The saturation field of the spin-1 Heisenberg chain with three-site exchange

Each site n ∈ ℤ has a spin Sₙ of length 1 (ħ = 1), and

H = H₀ − h Sᶻ_total, with H₀ = Σₙ [Sₙ·Sₙ₊₁ − 0.25 {Sₙ·Sₙ₊₁, Sₙ₊₁·Sₙ₊₂}],

where braces are an anticommutator. Bracket h_sat, the least h at which the polarized state is a ground state.

Bounds and percentage ranges are rounded outwards (lower ends down, upper ends up). Excesses come from the printed numbers.

The polarized state has ⟨H₀⟩ = 1 − 0.25 × 2 = 0.5 per site. A magnon (one spin lowered by a step) of momentum k costs h + T(k), with T(k) = −0.5 + cos k − 0.5 cos 2k.

With u = cos k, h + T = h − u² + u. This is h at k = 0 and h − 2 at k = π. Over all k, the largest root in h occurs at k = π. Below it a magnon lowers the energy, so h_sat ≥ h₁ = 2, where h + T = −(u − 2)(u + 1).

N magnons that change H₀ by E prove h_sat ≥ −E/N. A site named twice is lowered twice. On Bloch sums of the magnon pairs S₁S₁, S₁S₂, S₁S₃ and S₁S₄ with momentum 0, H₀ changes by [[−2, 2, −1, 0], [2, −2, 1.5, −0.5], [−1, 1.5, −1.5, 1], [0, −0.5, 1, −1]], with lowest level at most −5.0778, so h_sat ≥ 2.5389, above h₁. Each row below limits the span from the first magnon to the last, in sites, which cramps the larger N.

N | greatest span | states | momentum | mean span | h_sat ≥ | above h₁?
2 | 48 | 49 | 0 | 1.1 | 2.5732 | yes
3 | 24 | 324 | π | 2.8 | 2.6789 | yes
4 | 12 | 430 | 0 | 4.2 | 2.7583 | yes
5 | 8 | 378 | π | 5.3 | 2.7897 | yes
6 | 6 | 216 | 0 | 5.2 | 2.6285 | yes

The five magnons favour S₁S₂S₄S₄S₆ (2.2%), S₁S₃S₃S₅S₆ (2.2%) and S₁S₁S₃S₃S₅ (2.2%), with the rest spread over other configurations. A matrix-product state of bond dimension 16 has ⟨H₀⟩ ≤ −1.63914 and ⟨Sᶻ⟩ ≥ 0.28743 per site, which gives h_sat ≥ (0.5 + 1.63914)/(1 − 0.28743) ≥ 3.0020.

From above, H is the sum of the translates of

K = (1/2) (S₁·S₂ + S₂·S₃) − (1/4) {S₁·S₂, S₂·S₃} − h[(1/3) (Sᶻ₁ + Sᶻ₂ + Sᶻ₃)],

whose polarized state lies below all its states with 1, 2, 3 and 4 magnons beyond h ≈ 2.250, 4.442, 2.961 and 2.221 respectively (no larger number needs more than the highest of these), so h_sat ≤ 4.442. Longer runs of sites, and added terms that cancel between translates, give these upper bounds:

cluster | equal shares | best terms added | excess over 3.0020 | time
S₁S₂S₃ | 4.442 | 3.252 | 8.3% | 0.05 s
S₁…S₄ | 3.662 | 3.167 | 5.5% | 0.07 s
S₁…S₅ | 3.551 | 3.075 | 2.4% | 0.3 s

So 3.0020 ≤ h_sat ≤ 3.075, which exceeds h₁ by 50.1 to 53.8%. The lower bound comes from the matrix-product state, and the upper from the row S₁…S₅, by separate certificates that are not printed.